Handy–Bessis bounds for a planar rotor in the potential 4 cos φ − 8 cos 2φ − cos 3φ + 6 cos 4φ

A planar rotor has H = n² + V in units of its rotational constant, with V = 4 cos φ − 8 cos 2φ − cos 3φ + 6 cos 4φ and n = −i d/dφ on functions of period 2π. Bound the lowest level, E₀.

Bounds, including derived ones, are rounded outwards (lower ones down, upper ones up). Widths come from the printed numbers.

The lowest state has no node, so cₜ = ∫ψ cos tφ dφ are the moments of a positive measure. For a test function h, (H − E)h = R with
  R = −h″ + (4 cos φ − 8 cos 2φ − cos 3φ + 6 cos 4φ − E)h.
At E = E₀, ∫Rψ dφ = 0. Taking h = cos tφ gives
  3cₜ₊₄ − 0.5cₜ₊₃ − 4cₜ₊₂ + 2cₜ₊₁ + [t² − E]cₜ + 2cₜ₋₁ − 4cₜ₋₂ − 0.5cₜ₋₃ + 3cₜ₋₄ = 0
With c₀ = 1, in terms of E, c₁, c₂ and c₃,
  c₄ = (E − 4c₁ + 8c₂ + c₃)/6
  c₅ = (−24 + E + 32c₁ + 12Ec₁ − 10c₂ + 13c₃)/36
  c₆ = (264 + 49E − 268c₁ + 12Ec₁ − 130c₂ + 72Ec₂ − 83c₃)/216
  c₇ = (−672 − 47E + 2276c₁ + 588Ec₁ − 2626c₂ + 72Ec₂ − 3491c₃ + 432Ec₃)/1296
  c₈ = (7680 − 4751E + 432E² + 13748c₁ − 2292Ec₁ − 52354c₂ + 6984Ec₂ − 21443c₃ + 864Ec₃)/7776

Their Toeplitz matrix must be positive. Where that fails, some h has R > 0, which the integral above forbids at E₀. At E = −8,
  h = 7.4 + 7 cos φ + 4 cos 2φ − cos 4φ
  h″ = −7 cos φ − 16 cos 2φ + 16 cos 4φ
  R = 54.2 + 71.1 cos φ + 15.3 cos 2φ − 8.4 cos 3φ + 0.9 cos 4φ + 17 cos 5φ + 16 cos 6φ + 0.5 cos 7φ − 3 cos 8φ
R is positive, with minimum 0.48 at φ ≈ ±2.62. As h > 0 too, the local energy E + R/h exceeds E, and E₀ > −8 (Barta).
At E = −7.1,
  h = 65 − 32 cos φ + 24 cos 2φ − 10 cos 3φ − 10 cos 4φ + 10 cos 5φ − cos 6φ
  h″ = 32 cos φ − 96 cos 2φ + 90 cos 3φ + 160 cos 4φ − 250 cos 5φ + 36 cos 6φ
  R = 276.5 + 209.8 cos φ − 217.6 cos 2φ − 205.5 cos 3φ + 83 cos 4φ + 231 cos 5φ + 93.9 cos 6φ − 67 cos 7φ − 31 cos 8φ + 30.5 cos 9φ − 3 cos 10φ
R is positive, with minimum 2.8 at φ ≈ ±2.56. Also h > 0, so E₀ > −7.1.
At E = −5,
  h = 9.34 + 16.6 cos φ + 9.2 cos 2φ + 4 cos 3φ + cos 4φ
  h″ = −16.6 cos φ − 36.8 cos 2φ − 36 cos 3φ − 16 cos 4φ
  R = 44.1 + 79.86 cos φ + 64.58 cos 2φ + 50.46 cos 3φ + 39.94 cos 4φ + 31.2 cos 5φ + 21.6 cos 6φ + 11.5 cos 7φ + 3 cos 8φ
R is positive, with minimum 0.16 at φ ≈ ±2.28. Here h changes sign at φ ≈ ±2.06. Kept only where h < 0, so that hR < 0, the test function is a trial state of energy below E, so E₀ < −5.
At E = −6.2,
  h = 19 + 110 cos φ + 10 cos 2φ + 10 cos 3φ − 10 cos 5φ + cos 6φ
  h″ = −110 cos φ − 40 cos 2φ − 90 cos 3φ + 250 cos 5φ − 36 cos 6φ
  R = 292.8 + 403 cos φ + 173 cos 2φ + 82.5 cos 3φ + 15 cos 4φ − 25 cos 5φ + 47.2 cos 6φ + 72 cos 7φ + cos 8φ − 30.5 cos 9φ + 3 cos 10φ
R is positive, with minimum 0.49 at φ ≈ ±2.82. Here h changes sign at φ ≈ ±1.81, so E₀ < −6.2.
The table has the best bounds found as more moments are used, each with an exactly checked h. Diagonalization guides the search for E. The interval's width is relative to the first excitation energy, E₁ − E₀ ≈ 3.09.

moments up to | largest parity block | E₀ | width | seconds
harmonic 4 | 3 | [−10.9, 14.3] | 8.2 | 0.02
harmonic 6 | 4 | [−10.1, 2.9] | 4.2 | 0.02
harmonic 8 | 5 | [−7.5, −5.4] | 0.68 | 0.03
harmonic 10 | 6 | [−6.96, −6.35] | 0.20 | 0.03
harmonic 12 | 7 | [−6.77, −6.55] | 0.071 | 0.04
harmonic 14 | 8 | [−6.666, −6.649] | 0.0055 | 0.04
harmonic 16 | 9 | [−6.6612, −6.6543] | 0.0022 | 0.05
harmonic 20 | 11 | [−6.65778, −6.65766] | 3.9×10⁻⁵ | 0.08
harmonic 24 | 13 | [−6.6577200, −6.6577188] | 3.9×10⁻⁷ | 0.1
harmonic 28 | 15 | [−6.65771942, −6.65771940] | 6.5×10⁻⁹ | 0.2

E₀ is concave in the coefficient of cos φ in V, with slope ⟨cos φ⟩. The same method gives E₀ ≥ −6.1414167 at 3.4 and E₀ ≥ −7.1753576 at 4.6. The chords to E₀ ≤ −6.65771940 at 4 put ⟨cos φ⟩ in [−0.8628, −0.8605], and diagonalization gives −0.8616.

Let E* be the lowest level for V = 4 cos φ − 8 cos 2φ − cos 3φ + 3 cos 4φ. With test functions h,
  R = −h″ + (4 cos φ − 8 cos 2φ − cos 3φ + 3 cos 4φ − E)h
  1.5cₜ₊₄ − 0.5cₜ₊₃ − 4cₜ₊₂ + 2cₜ₊₁ + [t² − E]cₜ + 2cₜ₋₁ − 4cₜ₋₂ − 0.5cₜ₋₃ + 1.5cₜ₋₄ = 0
  c₄ = (E − 4c₁ + 8c₂ + c₃)/3
  c₅ = (−12 + E + 14c₁ + 6Ec₁ − c₂ + 16c₃)/9
  c₆ = (60 + 25E − 109c₁ + 6Ec₁ + 92c₂ + 18Ec₂ + 4c₃)/27
At E = −6.83,
  h = 18.6 − 9 cos φ + 16.2 cos 2φ − 1.6 cos 3φ − cos 6φ
  h″ = 9 cos φ − 64.8 cos 2φ + 14.4 cos 3φ + 36 cos 6φ
  R = 45.038 + 68.23 cos φ + 32.746 cos 2φ + 11.472 cos 3φ − 3.7 cos 4φ − 17.2 cos 5φ − 17.73 cos 6φ − 4.4 cos 7φ + 4 cos 8φ + 0.5 cos 9φ − 1.5 cos 10φ
R is positive, with minimum 0.14 at φ ≈ ±2.71. Also h > 0, so E* > −6.83.
At E = −6.7,
  h = −3 + 30 cos φ − 6 cos 2φ + 4 cos 3φ + cos 6φ
  h″ = −30 cos φ + 24 cos 2φ − 36 cos 3φ − 36 cos 6φ
  R = 61.9 + 80 cos φ + 5.3 cos 2φ − 21.7 cos 3φ + 4 cos 4φ + 34 cos 5φ + 31.7 cos 6φ + 8 cos 7φ − 4 cos 8φ − 0.5 cos 9φ + 1.5 cos 10φ
R is positive, with minimum 0.17 at φ ≈ ±2.90. Here h changes sign at φ ≈ ±1.68, so E* < −6.7.
Moments up to harmonic 28 put E* in [−6.77276198, −6.77276197], and E* − E₀ in [−0.11504258, −0.11504255].